Relaxation rate of a birth–death process with self-repressed production

A count n = 0, 1, 2, … rises by one at rate b(n) = 2n(n − 1) + 20/(n + 1) (pairwise autocatalysis + self-repressed production) and falls by one at rate d(n) = 4n + 0.05n(n − 1)(n − 2) (decay + three-body loss). Bound the generator's gap Δ, with no cut-off on n.

Bounds are rounded outwards (lower ones down, upper ones up), and the constant B in Hardy's inequality is rounded up. Percentages come from the printed bounds.

For any observable f, the differences f(n+1) − f(n) decay under a tridiagonal matrix whose row n is −d(n), a(n) = b(n) + d(n+1), −b(n+1). Constants drop out, so its lowest level is Δ. A positive trial vector with successive ratios v(n) gives Chen's Barta-type bound Δ ≥ inf κ(n), κ = a(n) − d(n)/v(n−1) − b(n+1)v(n).
With v = 1, κ = (3n⁴ − 74n³ − 163n² + 74n + 560)/[20(n + 1)(n + 2)], and runs 14, 10/3, −61/30, −6.1, −143/15, −263/21, −106/7, −784/45, −872/45, −21.0, −22.3, −23.4, −24.1, −24.5, …. Its least value is further out, at n = 14, and gives no bound.

From π(n+1)/π(n) = b(n)/d(n+1), the equilibrium π runs 3.4×10⁻⁸, 1.7×10⁻⁷, 2.1×10⁻⁷, 1.8×10⁻⁷, 1.8×10⁻⁷, 2.2×10⁻⁷, 3.2×10⁻⁷, 5.2×10⁻⁷, 9.3×10⁻⁷, 1.7×10⁻⁶, 3.3×10⁻⁶, 6.5×10⁻⁶, 0.000013, 0.000024, 0.000046, 0.000086, 0.00016, 0.00028, 0.00047, 0.00079, 0.0013, 0.0020, …, with median 37 and peaks at 2 and 37. Hardy's inequality gives Δ ≥ 1/(4B), where B is the largest product of a tail's probability and the resistance Σ1/(πb) between it and the median. From the unrounded π, the largest on each side are 4.18×10⁻⁷ × 1144827 for n ≤ 2 and 0.225 × 0.0356 for n ≥ 43. So Δ ≥ 1/(4 × 0.479) ≥ 0.521.

To force κ ≥ x, take p(n) = b(n+1)v(n) from the pivots p(n) = a(n) − x − b(n)d(n)/p(n−1). Long values of b, d and a are shown to five digits, but used unrounded:
n | b | d | a | p at x = 1.49, rounded down | at 1.51, up
0 | 20 | 0 | 24 | 22.51 | 22.49
1 | 10 | 4 | 18 | 14.73 | 14.72
2 | 32/3 | 8 | 689/30 | 15.68 | 15.66
3 | 17 | 12.3 | 34.2 | 19.37 | 19.34
4 | 28 | 17.2 | 51 | 24.64 | 24.59
5 | 130/3 | 23 | 220/3 | 31.39 | 31.3
6 | 440/7 | 30 | 1419/14 | 39.79 | 39.61
7 | 86.5 | 38.5 | 135.3 | 50.11 | 49.72
8 | 1028/9 | 48.8 | 7894/45 | 62.69 | 61.81
9 | 146 | 61.2 | 222 | 77.98 | 75.94
10 | 2000/11 | 76 | 6057/22 | 96.62 | 91.85
11 | 665/3 | 93.5 | 1007/3 | 119.6 | 108.6
12 | 3452/13 | 114 | 26217/65 | 148.7 | 123.1
13 | 2194/7 | 137.8 | 16752/35 | 186.6 | 126.3
14 | 1096/3 | 165.2 | 3371/6 | 236.9 | 82.47
15 | 421.25 | 196.5 | 653.25 | 302.3 | −351.9
16 | 8180/17 | 232 | 12804/17 | 382.4 | –
17 | 4906/9 | 272 | 38786/45 | 472.6 | –
18 | 11648/19 | 316.8 | 979.75 | 567.3 | –
19 | 685 | 366.7 | 1107 | 662.7 | –
20 | 15980/21 | 422 | 26123/21 | 757.8 | –
21 | 9250/11 | 483 | 15300/11 | 853.4 | –
22 | 21272/23 | 550 | 1548.2 | 950.6 | –
23 | 6077/6 | 623.3 | 51481/30 | 1050 | –
24 | 1104.8 | 703.2 | 1894.8 | 1153 | –
25 | 15610/13 | 790 | 27102/13 | 1260 | –
26 | 35120/27 | 884 | 2286.2 | 1372 | –
27 | 9833/7 | 985.5 | 87483/35 | 1489 | –
28 | 43868/29 | 1094.8 | 2724.9 | 1611 | –
29 | 4874/3 | 1212.2 | 8888/3 | 1738 | –
30 | 53960/31 | 1338 | 3213.1 | 1871 | –
31 | 1860.625 | 1472.5 | 3476.625 | – | –
As p(30) ≥ b(31), continue with v = 1. Then κ(31 + j) − 1.49 ≥ (15j⁴ + 1490j³ + 51116j² + 660905j + 1903856)/[100(j + 32)(j + 33)] ≥ 0, so Δ ≥ 1.49. The pivot −351.9 shows that a finite block has a level at or below 1.51, so Δ ≤ 1.51.

The same two tests, with x optimized:
pivots kept | tail v | Δ ≥ | Δ ≤ | width over the best upper bound | seconds
4 | 1 | none | 6.36 | – | 0.1
9 | 1 | none | 1.88 | – | 0.1
13 | 1 | none | 1.531 | – | 0.1
17 | 1 | none | 1.503 | – | 0.1
21 | 1 | none | 1.4999 | – | 0.1
26 | 1 | none | 1.4996 | – | 0.1
30 | 1 | 1.453 | 1.4996 | 3.1% | 0.1

So 1.49 ≤ Δ ≤ 1.4996, a width of 0.64% of the upper bound. Hardy reaches 35% of that bound. The test function n has ⟨b⟩/Var n ≈ 2841/43.13, about 43.9 times that bound (uncertified).